Relaxation rate of a birth–death process with pairwise autocatalysis

A count n = 0, 1, 2, … rises by one at rate b(n) = 16 + 0.1n(n − 1) (inflow + pairwise autocatalysis) and falls by one at rate d(n) = 0.25n(n + 3) + 2 min(n, 3) (recombination with an excess partner + service). Bound the generator's gap Δ, with no cut-off on n.

Bounds are rounded outwards (lower ones down, upper ones up), and the constant B in Hardy's inequality is rounded up. Percentages come from the printed bounds.

For any observable f, the differences f(n+1) − f(n) decay under a tridiagonal matrix whose row n is −d(n), a(n) = b(n) + d(n+1), −b(n+1). Constants drop out, so its lowest level is Δ. A positive trial vector with successive ratios v(n) gives Chen's Barta-type bound Δ ≥ inf κ(n), κ = a(n) − d(n)/v(n−1) − b(n+1)v(n).
With v = 1, κ = 0.3n + 1 for n ≥ 3, and runs 3, 3.3, 3.6, 1.9, 2.2, 2.5, …. Its least value is at n = 3, so Δ ≥ 19/10.

From π(n+1)/π(n) = b(n)/d(n+1), the equilibrium π runs 0.0056, 0.030, 0.074, 0.11, 0.15, 0.16, 0.14, 0.12, 0.084, 0.055, 0.033, 0.019, 0.0099, 0.0050, 0.0024, …, with median 5. Hardy's inequality gives Δ ≥ 1/(4B), where B is the largest product of a tail's probability and the resistance Σ1/(πb) between it and the median. From the unrounded π, the largest on each side are 0.224 × 0.925 for n ≤ 3 and 0.211 × 1.14 for n ≥ 8. So Δ ≥ 1/(4 × 0.241) ≥ 1.03.

To force κ ≥ x, take p(n) = b(n+1)v(n) from the pivots p(n) = a(n) − x − b(n)d(n)/p(n−1):
n | b | d | a | p at x = 2.86, rounded down | at 2.87, up
0 | 16 | 0 | 19 | 16.14 | 16.13
1 | 16 | 3 | 22.5 | 16.666 | 16.655
2 | 16.2 | 6.5 | 26.7 | 17.521 | 17.508
3 | 16.6 | 10.5 | 29.6 | 16.791 | 16.775
4 | 17.2 | 13 | 33.2 | 17.023 | 17.001
5 | 18 | 16 | 37.5 | 17.721 | 17.69
6 | 19 | 19.5 | 42.5 | 18.732 | 18.686
7 | 20.2 | 23.5 | 48.2 | 19.998 | 19.926
8 | 21.6 | 28 | 54.6 | 21.496 | 21.378
9 | 23.2 | 33 | 61.7 | 23.224 | 23.018
10 | 25 | 38.5 | 69.5 | 25.195 | 24.815
11 | 27 | 44.5 | 78 | 27.451 | 26.712
12 | 29.2 | 51 | 87.2 | 30.09 | 28.58
13 | 31.6 | 58 | 97.1 | 33.329 | 30.102
14 | 34.2 | 65.5 | 107.7 | 37.628 | 30.414
15 | 37 | 73.5 | 119 | – | 26.714
16 | 40 | 82 | 131 | – | 5.348
17 | 43.2 | 91 | 143.7 | – | −594.24
As p(14) ≥ b(15), continue with v = 1. Then κ(15 + j) − 2.86 ≥ 0.3j + 2.64 ≥ 0, so Δ ≥ 2.86. The pivot −594.24 shows that a finite block has a level at or below 2.87, so Δ ≤ 2.87.

The same two tests, with x optimized:
pivots kept | tail v | Δ ≥ | Δ ≤ | width over the best upper bound | seconds
3 | 1 | 1.89 | 10.5 | 301% | 0.03
7 | 1 | 2.54 | 4.45 | 67% | 0.03
10 | 1 | 2.771 | 3.28 | 18% | 0.02
14 | 1 | 2.8577 | 2.908 | 1.8% | 0.02
17 | 1 | 2.86428 | 2.8702 | 0.21% | 0.03
21 | 1 | 2.86495 | 2.86518 | 0.0080% | 0.03
24 | 1 | 2.86497 | 2.86500 | 0.0010% | 0.03

So 2.86497 ≤ Δ ≤ 2.86500, a width of 0.0010% of the upper bound. Hardy reaches 36% of that bound, and v = 1 reaches 66%. The test function n has ⟨b⟩/Var n ≈ 19.18/6.602, about 1.01 times that bound (uncertified).